Sum-rule bounds on the π polarizability of isoxazole

Isoxazole, C₃H₃NO, is the planar ring O–N–CH–CH–CH, numbered 1 to 5 in that order. The ring atoms lie on a circle in the yz plane, with z pointing from its centre to O1 and numbers increasing from +z towards +y, and outside bonds are radial. It has O1–N2 = 1.38, N2–C3 = 1.31, C3–C4 = 1.43, C4–C5 = 1.37, C5–O1 = 1.33 and C–H = 1.09 Å. Ĥ is the Coulomb Hamiltonian of 6 π electrons (30 more are frozen) in 5 orbitals: π₁² π₂² π₃² of Hartree–Fock (RHF) in cc-pVDZ, and the 2 virtual π combinations closest to the STO-3G space. Its rounded integrals define a finite-basis problem, not the continuum one. Energies are in Eh, with totals counted from E(RHF) = −244.600 Eh. The Fock levels are π₁ −0.661 (57% on O1), π₂ −0.429 (40% on C3), π₃ −0.363 (37% on C4), π₄ 0.211 (32% on C5) and π₅ 0.331 (38% on C4). Percentages are uncertified weights of orbitals on atoms and, below, of vectors in excitations i → a of the RHF determinant (only the largest are listed).

ψ is the lowest of 50 ¹A′ states (in Cs). An excited state n, at ω above it, has strength s = |⟨n|Z|ψ⟩|², where Z sums the electrons' coordinates. Bound α_zz = 2Σs/ω, and likewise α_yy, in atomic units, from the sums m_k = Σsωᵏ, which are expectation values in ψ, and a sharp floor under ω. Bounds are rounded outwards. Widths are taken from the printed bounds; other table entries, intermediate steps and diagnostics use unrounded values.

Z takes ψ into 49 excited ¹A′ states, as 48% π₂ → π₄, 38% π₃ → π₅ and 5.6% π₃ → π₄. The lowest (29% π₂ → π₄) has ω ≥ Δ = 0.313. Both ψ and Δ come from an untimed diagonalization, and are then verified. The sums are m₀ = 3.40982, m₁ = 1.65741, m₂ = 0.828392 and m₃ = 0.429595. Putting every ω at Δ gives Unsöld's α_zz ≤ 2m₀/Δ = 6.8196/0.313 ≈ 21.8. The mean is a₁ = m₁/m₀ = 0.48607, so by convexity α_zz ≥ 6.8196/0.48607 ≈ 14.03. With the variance b₁² = m₂/m₀ − a₁² ≈ 0.00668, the worst case is a 2×2 matrix with elements a₁, b₁ and a* that has one level at Δ. That needs a* = 0.313 + 0.00668/(0.48607 − 0.313) ≈ 0.3516, so α_zz ≤ 6.8196/(0.48607 − 0.00668/0.3516) ≈ 14.61. From m₃ the true element is a₂ ≈ 0.6967, and 6.8196/(0.48607 − 0.00668/0.6967) ≈ 14.312 is a lower bound again. In general the sums through m_2k fix k Lanczos steps, and α_zz = 2m₀/(a₁ − b₁²/(a₂ − b₂²/…)). As the derivatives of 1/ω alternate in sign, this is too low when cut off after a_k (Gauss), and too high when closed by the a* that puts a pole at Δ (Radau):
k | a_k | b_k | a* | α_zz ≥ | ≤ | width/middle
1 | 0.4861 | 0.08173 | 0.3516 | 14.03 | 14.61 | 4.1%
2 | 0.6967 | 0.3058 | 0.5840 | 14.312 | 14.399 | 0.61%
3 | 0.8537 | 0.3810 | 0.8513 | 14.366 | 14.384 | 0.13%
4 | 1.269 | 0.5173 | 0.9539 | 14.3766 | 14.3804 | 0.026%

The 4 steps take 0.1 ms. At k = 2, Gauss puts the rounded strengths 3.052 at 0.458 and 0.358 at 0.725, and Radau 0.305 at 0.313, 3.045 at 0.494 and 0.060 at 0.960. The uncertified spectrum's main lines are 1.80 at 0.471 (45% π₂ → π₄), 0.534 at 0.499 (44% π₂ → π₅) and 0.581 at 0.543 (36% π₁ → π₄). Radau's pole at Δ gives 14% of its bound, and the real level 8.0% of α_zz. The upper side has 22% of the unrounded slack. The oscillator strengths sum to 2m₁ = 3.31, against 6 active electrons.

Y takes ψ into 49 excited ¹A′ states, as 60% π₃ → π₄ and 24% π₂ → π₅. The lowest (29% π₂ → π₄) has ω ≥ Δ = 0.313. Here m₀ = 2.196, so α_yy ≤ 4.392/0.313 ≈ 14.1, and then:
k | a_k | b_k | a* | α_yy ≥ | ≤ | width/middle
1 | 0.4595 | 0.09582 | 0.3756 | 9.55 | 10.10 | 5.6%
2 | 0.7052 | 0.3692 | 0.7266 | 9.83 | 9.95 | 1.2%
3 | 1.129 | 0.4264 | 0.7651 | 9.896 | 9.917 | 0.21%

By each table's last row, the difference α_zz − α_yy lies in [4.4596, 4.4844], and its sign is settled at k = 1. At a frequency ν < 0.313, 2/ω becomes 1/(ω − ν) + 1/(ω + ν). At k = 4, the ν² coefficient of α_zz lies in [68.76, 69.23], and α_zz(ν) in:
ν | k = 1 | k = 2 | k = 4
0.094 | [14.57, 15.35] | [14.91, 15.06] | [15.0143, 15.0237]
0.19 | [16.5, 18.6] | [17.15, 17.68] | [17.469, 17.544]
0.28 | [20.9, 34.8] | [22.4, 28.1] | [24.2, 26.5]